Smearing bounds for a quantum plasma of three species

Point charges Z fill space on a rigid background of charge density −3/(4πr_s³), with Coulomb forces, in Hartree units. We bound the ground-state energy per particle, ε, at r_s = 0.06, 0.6, 1.5 and 8.

Species | Fixed share | Z | Mass | Statistics
A | 0.1 | 1 | 1 | Fermi, four flavours
B | 0.8 | 2 | 2 | Fermi, one flavour
C | 0.1 | 3 | 8 | Bose

Bounds are rounded outwards (lower ones down, upper ones up) unless marked "about", and each species' trial energy is rounded up. Gaps come from the printed numbers.

Following Lieb and Narnhofer, smear each charge over a radius R, with a share Q(y) of it within yR. By Newton's theorem that lowers the repulsion, and with the self-energies Z²α/R added the electrostatic energy is positive. Here α = (1 + ∫₀¹Q²/y² dy)/2. The background costs ZβR²/(2r_s³) more, with β = ∫₀¹y² dQ. The best R = r_s∛(Zα/β) bounds the potential energy by −cZ^(5/3)/r_s, where c = (3/2)∛(α²β).

(a) The density ∝ y²(1 + 5y³)(1 − y⁴) has Q = (72/107)y⁵ + (225/107)y⁸ − (40/107)y⁹ − (150/107)y¹², so Q²/y² = (5184/11449)y⁸ + (32400/11449)y¹¹ − (5760/11449)y¹² + (50625/11449)y¹⁴ − (39600/11449)y¹⁵ + (1600/11449)y¹⁶ − (67500/11449)y¹⁸ + (12000/11449)y¹⁹ + (22500/11449)y²². Then 2α = 1 + 576/11449 + 2700/11449 − 5760/148837 + 3375/11449 − 2475/11449 + 1600/194633 − 67500/217531 + 600/11449 + 22500/263327 = 1284635385/1105710073, and β = 360/749 + 180/107 − 360/1177 − 900/749 = 5400/8239. So ∛(α/β) = 0.9606 and c ≤ 0.9072.

(b) The density ∝ (1 + 4y²)(1 − y⁵)/y² has Q = (3/5)y + (4/5)y³ − (1/10)y⁶ − (3/10)y⁸, so Q²/y² = 9/25 + (24/25)y² + (16/25)y⁴ − (3/25)y⁵ − (13/25)y⁷ − (12/25)y⁹ + (1/100)y¹⁰ + (3/50)y¹² + (9/100)y¹⁴. Then 2α = 1 + 9/25 + 8/25 + 16/125 − 1/50 − 13/200 − 6/125 + 1/1100 + 3/650 + 3/500 = 241173/143000, and β = 1/5 + 12/25 − 3/40 − 6/25 = 73/200. So ∛(α/β) = 1.322 and c ≤ 0.9569.

(c) The density ∝ y(1 + 5y)(1 − y⁴) has Q = (18/41)y⁴ + (72/41)y⁵ − (9/41)y⁸ − (40/41)y⁹, so Q²/y² = (324/1681)y⁶ + (2592/1681)y⁷ + (5184/1681)y⁸ − (324/1681)y¹⁰ − (2736/1681)y¹¹ − (5760/1681)y¹² + (81/1681)y¹⁴ + (720/1681)y¹⁵ + (1600/1681)y¹⁶. Then 2α = 1 + 324/11767 + 324/1681 + 576/1681 − 324/18491 − 228/1681 − 5760/21853 + 27/8405 + 45/1681 + 1600/28577 = 176234169/143027885, and β = 12/41 + 360/287 − 36/205 − 360/451 = 9048/15785. So ∛(α/β) = 1.024 and c ≤ 0.9022.

The uniform ball has α = β = 3/5 and c = 9/10, the best of these. Here ⟨Z^(5/3)⟩ = 0.1 + 0.8 × 3.17480 + 0.1 × 6.24025 = 3.26387, which one radius for all would raise to ∛(⟨Z²⟩²⟨Z⟩) = ∛(4.2² × 2) = 3.27977. Ideal Fermi seas bound the kinetic energy by (0.1 × 0.0944719 + 0.8 × 0.476109)/r_s² = 0.390334/r_s². From above, fermions take the best of a Fermi sea, a polarized one and a polarized determinant of Gaussians on a bcc lattice while bosons take a Bogoliubov state or a bcc crystal of Gaussians. The species are either mixed but independent, or apart in neutral domains, and the table has each one's energy per particle.

r_s | 0.06 | 0.6 | 1.5 | 8
ε ≥, uniform balls of one radius | 59.22 | −3.836 | −1.795 | −0.3629
ε ≥, (a) | 59.07 | −3.851 | −1.801 | −0.3641
ε ≥, (b) | 56.37 | −4.122 | −1.909 | −0.3844
ε ≥, (c) | 59.34 | −3.824 | −1.790 | −0.3620
ε ≥, uniform balls with R ∝ ∛Z | 59.46 | −3.812 | −1.785 | −0.3611
A mixed | 24.01 (sea) | 0.040 (sea) | −0.047 (sea) | −0.0264 (crystal)
B mixed | 103.90 (sea) | −1.512 (sea) | −1.034 (crystal) | −0.2707 (crystal)
C mixed | −25.44 (crystal) | −4.184 (crystal) | −1.786 (crystal) | −0.3555 (crystal)
ε ≤, mixed | 82.98 | −1.624 | −1.010 | −0.2547
A apart | 187.30 (sea) | 1.328 (sea) | 0.067 (sea) | −0.0457 (crystal)
B apart | 122.93 (sea) | −1.519 (sea) | −1.084 (crystal) | −0.2891 (crystal)
C apart | −35.12 (Bogoliubov) | −7.341 (crystal) | −3.225 (crystal) | −0.6581 (crystal)
ε ≤, apart | 113.57 | −1.816 | −1.183 | −0.3016
best gap/(0.9⟨Z^(5/3)⟩/r_s) | 48% | 41% | 31% | 16%

With each species in its own neutral domain, the kinetic bound becomes about 0.511588/r_s², so ε ≥ 93.14 at r_s = 0.06. That exceeds the upper bound, so there they don't separate in that way.